Consistent marginals for a spin-½ Heisenberg strip with three sites, one square and one pendant spin per cell

Each cell n ∈ ℤ has spins aₙ, bₙ and cₙ of length ½ (ħ = 1), and

H = Σₙ [aₙ·bₙ + aₙ·cₙ + cₙ·aₙ₊₂ + 0.5 aₙ·aₙ₊₁].

Bound the ground-state energy per cell, e, by requiring a cluster's density matrix to look translation invariant.

Gaps and percentages come from the printed, rounded numbers.

On the consecutive sites b₁, c₁, a₂, b₂, c₂, a₃ (written b₁…a₃), sharing each term equally among its copies gives

K = a₂·b₂ + a₂·c₂ + c₁·a₃ + (1/2) a₂·a₃,

whose translates add up to H. The sectors of K begin at −1.7742 for total spin 0 (5 multiplets), −1.7742 for 1 (9), −0.860 for 2 (5) and 0.875 for 3 (1). The lowest is a root of 512λ³ + 960λ² − 104λ − 347. So e ≥ −1.775 (bounds are verified and rounded outwards). Averaged over translations, the true state has the same reduced density matrix (marginal) on b₁c₁a₂ and b₂c₂a₃, and minimizing ⟨K⟩ under that condition raises the bound to −1.664. To see what matters, each row below requires one more operator to have the same mean on all its copies in the cluster. Each was picked for its gain and simplicity, from up to 13 tried at that step.

operator | copies' means in the previous optimal density matrix | e ≥ | part of the full gain so far
bₙ·cₙ | 0.02, 0.25 | −1.674 | 91%
bₙ·aₙ₊₁ | 0.24, 0.16 | −1.664 | 100%

The multipliers of these conditions add terms that cancel between translates. Rounded, they give the certificate

K′ = a₂·b₂ + a₂·c₂ + c₁·a₃ + 0.5 a₂·a₃ − 0.95 b₁·c₁ + 0.95 b₂·c₂ + 0.15 b₁·a₂ − 0.15 b₂·a₃.

The sectors of K′ begin at −1.6645 for total spin 0, −1.660 for 1, −0.909 for 2 and 0.875 for 3. So e ≥ −1.665. The last row's −1.664 uses the multipliers before rounding, in a separate certificate.

On c₁…c₃, equal shares give −1.456, and equal marginals on c₁…c₂ and c₂…c₃ give −1.344.

operator | copies' means in the previous optimal density matrix | e ≥ | part of the full gain so far
aₙ·bₙ | −0.49, −0.29 | −1.437 | 17%
aₙ·cₙ | −0.59, −0.28 | −1.344 | 100%

Rounded, the multipliers of these conditions give

K″ = a₃·b₃ + a₃·c₃ + c₁·a₃ + 0.5 a₂·a₃.

The cluster also holds b₂ and c₂, which this operator leaves free but the sectors count. The sectors of K″ begin at −(3 + 2√15)/8 ≈ −1.3432 for total spin ½, −(3 + 2√15)/8 ≈ −1.3432 for 3/2, −(3 + 2√15)/8 ≈ −1.3432 for 5/2 and 0.875 for 7/2. So e ≥ −1.344.

Matrix-product states of bond dimension χ give e ≤ −1.155 (χ = 2), −1.251 (χ = 4), −1.259 (χ = 8), −1.263 (χ = 16) and −1.264 (χ = 32). The best product state found has −0.875, so the correlation energy is about 0.389. The table's three lower bounds impose no condition, equal means for the terms of H, and equal marginals. The gap from the third to −1.264 is given relative to the correlation energy.

best cluster tried of each length | states | no condition | terms of H | marginals | gap | time
c₁…a₃ | 32 | −1.775 | −1.775 | −1.774 | 131% | 0.05 s
b₁…a₃ | 64 | −1.775 | −1.775 | −1.664 | 103% | 0.07 s
c₁…c₃ | 128 | −1.456 | −1.344 | −1.344 | 21% | 0.06 s
c₁…a₄ | 256 | −1.466 | −1.329 | −1.321 | 15% | 0.09 s
b₁…a₄ | 512 | −1.466 | −1.329 | −1.304 | 10% | 0.1 s
a₁…a₄ | 1024 | −1.483 | −1.322 | −1.301 | 9.5% | 0.5 s
a₁…b₄ | 2048 | −1.413 | −1.321 | −1.300 | 9.3% | 1 s
a₁…c₄ | 4096 | −1.386 | −1.318 | −1.300 | 9.3% | 9 s

Hence −1.300 ≤ e ≤ −1.264. The lower bound comes from the marginals on a₁…b₄, by a separate certificate that is not printed. On a₁…c₄, operators outside H close 33% of the gap left at −1.318.

uncertified mean | optimum on 6 spins | on 12 | trial state
aₙ·bₙ | −0.281 | −0.433 | −0.455
aₙ·cₙ | −0.654 | −0.385 | −0.360
cₙ·aₙ₊₂ | −0.654 | −0.385 | −0.360
aₙ·aₙ₊₁ | −0.150 | −0.193 | −0.179
bₙ·cₙ | 0.200 | 0.232 | 0.230
bₙ·aₙ₊₁ | 0.195 | 0.211 | 0.182

The optimum has entropy under 0.01 bits on b₁…a₃ but 2.56 on b₁c₁a₂, a drop that no translation-invariant state can have. On a₁…c₄ the drop is 1.7 bits.

With coefficient g on O = aₙ·aₙ₊₁, equal marginals within a₁…a₄ and freshly optimized trial states with χ ≤ 16 give:

g | e ≥ | e ≤ | product state | gap | ⟨O⟩ at the optimum | in the trial state
0.25 | −1.258 | −1.224 | −0.812 | 8.3% | −0.150 | −0.130
0.5 | −1.301 | −1.263 | −0.875 | 9.8% | −0.194 | −0.178
0.75 | −1.355 | −1.312 | −0.938 | 11% | −0.233 | −0.217
1 | −1.417 | −1.371 | −1.000 | 12% | −0.264 | −0.249
1.5 | −1.562 | −1.508 | −1.125 | 14% | −0.312 | −0.298